Glauber dynamics of the Blume–Capel model on the three-leg tube

Every site of the three-leg tube (each site has 2 leg bonds and 2 rung bonds) has a spin +, 0 or −. A configuration's weight has a factor 1/2 per leg bond that is ++ or −− (its inverse if +−), 2/3 per rung bond that is ++ or −− (its inverse if +−) and 1/2 per nonzero spin. At rate 1 each site is redrawn given the rest. Bound the generator's least nonzero decay rate Δ, for all large periodic systems whose length is a multiple of 6 cells.

All bounds and ranges are rounded outwards (lower limits down, upper ones up).

Dobrushin's bound. A one-site difference between two coupled copies heals at rate 1. It spreads to a neighbour no faster than its influence, the total variation by which it changes that neighbour's law. So Δ ≥ 1 − Σ influence. Throughout, outside neighbours are treated as independent, even if shared or adjacent, which only adds cases. A site's law, as one neighbour (the partner) changes, with one row for each value of its odds, up to symmetry:
other neighbours | odds +:0:− without the partner | odds if the partner is +, 0, − | influence (decimals rounded up)
leg bond:
leg 0, rung +− | 1:2:1 | 1:4:4, 1:2:1, 4:4:1 | 1/3
leg 0, rung +0 | 4:12:9 | 1:6:9, 4:12:9, 16:24:9 | 297/784
leg 0, rung ++ | 16:72:81 | 4:36:81, 16:72:81, 64:144:81 | 0.3892
leg +, rung −− | 81:144:64 | 81:288:256, 81:144:64, 81:72:16 | 0.3497
leg +, rung 0− | 9:24:16 | 9:48:64, 9:24:16, 9:12:4 | 1116/3025
leg +, rung +− | 1:4:4 | 1:8:16, 1:4:4, 1:2:1 | 39/100
leg +, rung +0 | 1:6:9 | 1:12:36, 1:6:9, 4:12:9 | 459/1225
leg +, rung ++ | 4:36:81 | 1:18:81, 4:36:81, 16:72:81 | 0.3308
rung bond:
leg +−, rung 0 | 1:2:1 | 4:12:9, 1:2:1, 9:12:4 | 1/5
leg +−, rung + | 4:12:9 | 16:72:81, 4:12:9, 1:2:1 | 155/676
leg +0, rung − | 9:24:16 | 1:4:4, 9:24:16, 81:144:64 | 580/2601
leg +0, rung 0 | 1:4:4 | 1:6:9, 1:4:4, 9:24:16 | 185/784
leg +0, rung + | 1:6:9 | 4:36:81, 1:6:9, 1:4:4 | 245/1089
leg ++, rung − | 9:48:64 | 1:8:16, 9:48:64, 81:288:256 | 144/625
leg ++, rung 0 | 1:8:16 | 1:12:36, 1:8:16, 9:48:64 | 1220/5929
leg ++, rung + | 1:12:36 | 1:18:81, 1:12:36, 1:8:16 | 17/100
Here 1 − (2·0.39 + 2·185/784) is about −0.25, so it fails.

Pairs. Minus the generator is a sum H of projectors hₓ = 1 − (conditional average over site x), which commute unless adjacent, so H² ≥ H + Σ{h,h′} over bonds. Also {h,h′} ≥ −c(h + h′), with c the two sites' maximal correlation given the rest. The largest distinct values:
bond | their odds without each other | joint weights | c²
leg | 81:144:64, 81:144:64 | [[6561,23328,20736], [23328,41472,18432], [20736,18432,4096]] | 0.111
leg | 81:144:64, 1:2:1 | [[81,324,324], [288,576,288], [256,256,64]] | 0.111
leg | 81:144:64, 64:144:81 | [[1296,5832,6561], [4608,10368,5832], [4096,4608,1296]] | 0.110
leg | 1:2:1, 1:2:1 | [[1,4,4], [4,8,4], [4,4,1]] | 1/9
rung | 9:24:16, 9:24:16 | [[81,324,324], [324,864,576], [324,576,256]] | 0.0387
rung | 9:24:16, 1:2:1 | [[36,108,81], [144,288,144], [144,192,64]] | 0.0392
rung | 4:12:9, 1:2:1 | [[16,48,36], [72,144,72], [81,108,36]] | 0.0384
rung | 1:2:1, 1:2:1 | [[4,12,9], [12,24,12], [9,12,4]] | 1/25
So c ≤ 1/3 on leg bonds and 1/5 on rung bonds. Then 1 − (2·1/3 + 2·1/5) is −1/15, so it fails.

Clusters. A semidefinite program shares the products in H² among the connected sets of k sites, so that each set's Σb{h,h′} + Σah is ≥ 0 for every boundary. Then Δ ≥ 1 − Σa, summed over the sets that contain a site.
k | shapes | boundary cases | Δ ≥ (each a constant) | Δ ≥ (each a depends on the neighbours) | unknowns in the latter | seconds
2 | 2 | 240 | fails (≈ −0.067) | fails (≈ −0.0058) | 90 | 0.4

Upper bound. Δ ≤ ⟨H²⟩/⟨H⟩ for any test function. Take Σεₓuₓ, with u = 1, 0, −1 on +, 0, − and ε having phases in multiples of π/3 whose differences have mean cosine −1 on leg bonds and −1/2 on rung bonds (averaging over the pattern's symmetric images gives every such bond that mean). With dₓ = hₓuₓ, the ratio is 1 + 2Σ_bonds Re(ε*ε′)⟨dd′⟩/Σ_sites |ε|²⟨d²⟩. Each average lies between its extremes over all boundary conditions of a surrounding patch:
patch | ⟨d²⟩ | ⟨dd′⟩ leg | ⟨dd′⟩ rung | Δ ≤
8 sites (0.05 s) | 0.342 to 0.437 | 0.089 to 0.132 | 0.0569 to 0.0759 | 0.463
10 sites (0.09 s) | 0.374 to 0.425 | 0.101 to 0.128 | 0.062 to 0.0735 | 0.379
12 sites (0.3 s) | 0.385 to 0.42 | 0.111 to 0.125 | 0.0644 to 0.072 | 0.319
Per cell, the last is 1 + (−6·0.111 − 3·0.0644)/(3·0.42). So Δ ≤ 0.319, and none of these lower bounds is positive.